Two equal rooms joined by three doors

The hard box 0 < x < 14, 0 < y < 9 has a thin hard wall at x = 7, open for 0 < y < 2, 4 < y < 5 and 6 < y < 9. Bound the lowest levels of the continuum −∇².

Bounds, including those on the lowest level's shift, are rounded outwards (lower ones down, upper ones up). Gaps and the shift come from the printed numbers.

Without the wall, the first levels are 277π²/15876 = 0.1722 and 130π²/3969 = 0.323267. With the doors shut, the first is 130π²/3969 = 0.323267. At energy E, the mode sin qy with q = mπ/9 has κ = √(q² − E), and with unit value at the wall and zero at both ends, its slope drops there by D = 2κ coth 7κ.

Weinstein's method lowers the levels by relaxing ψ = 0 on the wall to the single condition ∫gψ dy = 0. Take g = 6 on (2, 2.25), 4 on (2.25, 3.75), 10 on (3.75, 4), 11 on (5, 5.25), 6 on (5.25, 5.75) and 12 on (5.75, 6), so that G = ∫g sin qy dy = [6 cos(2q) − 2 cos(9q/4) + 6 cos(15q/4) − 10 cos(4q) + 11 cos(5q) − 5 cos(21q/4) + 6 cos(23q/4) − 12 cos(6q)]/q. At E = 0.301:

m | κ | D | G | G²/D ≤
1 | 0.423265i | −4.686 | 16.750 | −59.87
2 | 0.43173 | 0.8676 | 1.976 | 4.51
3 | 0.8920 | 1.784 | −4.840 | 13.14
4 | 1.284 | 2.568 | 1.852 | 1.34
5 | 1.657 | 3.314 | −4.928 | 7.33
6 | 2.0213 | 4.043 | −4.920 | 5.99
7 | 2.381 | 4.762 | 6.245 | 8.19
8 | 2.738 | 5.476 | 0.942 | 0.17
9 | 3.0933 | 6.187 | −5.218 | 4.41
10 | 3.4473 | 6.895 | 3.9213 | 2.24

The later terms add at most 12.23, for a total of at most −0.32. A negative total means that the constraint removes the one level below E, so λ₁ ≥ 0.301. From above, let ψ solve −∇²ψ = Eψ in each room. Across the doors it is piecewise linear, with 0 at the ends and 2 at 1, 3 at 1.5, 4 at 4.5, 6 at 6.5 and 6 at 7.5. Its transform is F = [8 sin(3q/2) − 6 sin(2q) − 8 sin(4q) + 16 sin(9q/2) − 8 sin(5q) − 12 sin(6q) + 12 sin(13q/2) + 4 sin(15q/2)]/q². At E = 0.306:

m | κ | D | F | F²D ≤
1 | 0.42913i | −6.194 | 9.7383 | −587.4
2 | 0.4259 | 0.8562 | −7.941 | 54.0
3 | 0.8892 | 1.778 | 9.721 | 168.1
4 | 1.282 | 2.564 | −2.501 | 16.1
5 | 1.6553 | 3.311 | 4.229 | 59.3
6 | 2.020 | 4.040 | 3.554 | 51.1
7 | 2.380 | 4.760 | −3.868 | 71.3
8 | 2.737 | 5.474 | 0.394 | 0.9
9 | 3.0925 | 6.185 | 1.621 | 16.3
10 | 3.4465 | 6.893 | −2.087 | 30.1

The later terms add at most 110.7, for a total of at most −9.5. This has the sign of ∫|∇ψ|² − Eψ², so λ₁ ≤ 0.306. With several functions of each kind the sums become matrices, whose negative eigenvalues count the levels. The first row below starts afresh, with a constant g on each piece of wall and a single hat function in each door, and later rows subdivide these, most finely near the wall's tips. Levels that the first row already fixes to within 0.05% are left out.

functions g, ψ | λ₁ | λ₃ | λ₅ | λ₁'s gap/shift | time
2, 3 | 0.298 to 0.310 | 0.628 to 0.654 | 0.822 to 0.861 | 58% | 70 ms
10, 9 | 0.3012 to 0.3041 | 0.6373 to 0.6420 | 0.829 to 0.840 | 14% | 0.1 s
18, 20 | 0.30210 to 0.30282 | 0.6386 to 0.6398 | 0.8322 to 0.8348 | 3.5% | 0.2 s
38, 45 | 0.302409 to 0.302468 | 0.6391 to 0.6393 | 0.8333 to 0.8336 | 0.28% | 0.3 s

The shift of λ₁ from the shut room is 0.02079 to 0.02086, and the table divides by the first. This shift is also the splitting from the lowest odd state, since that ignores the doors.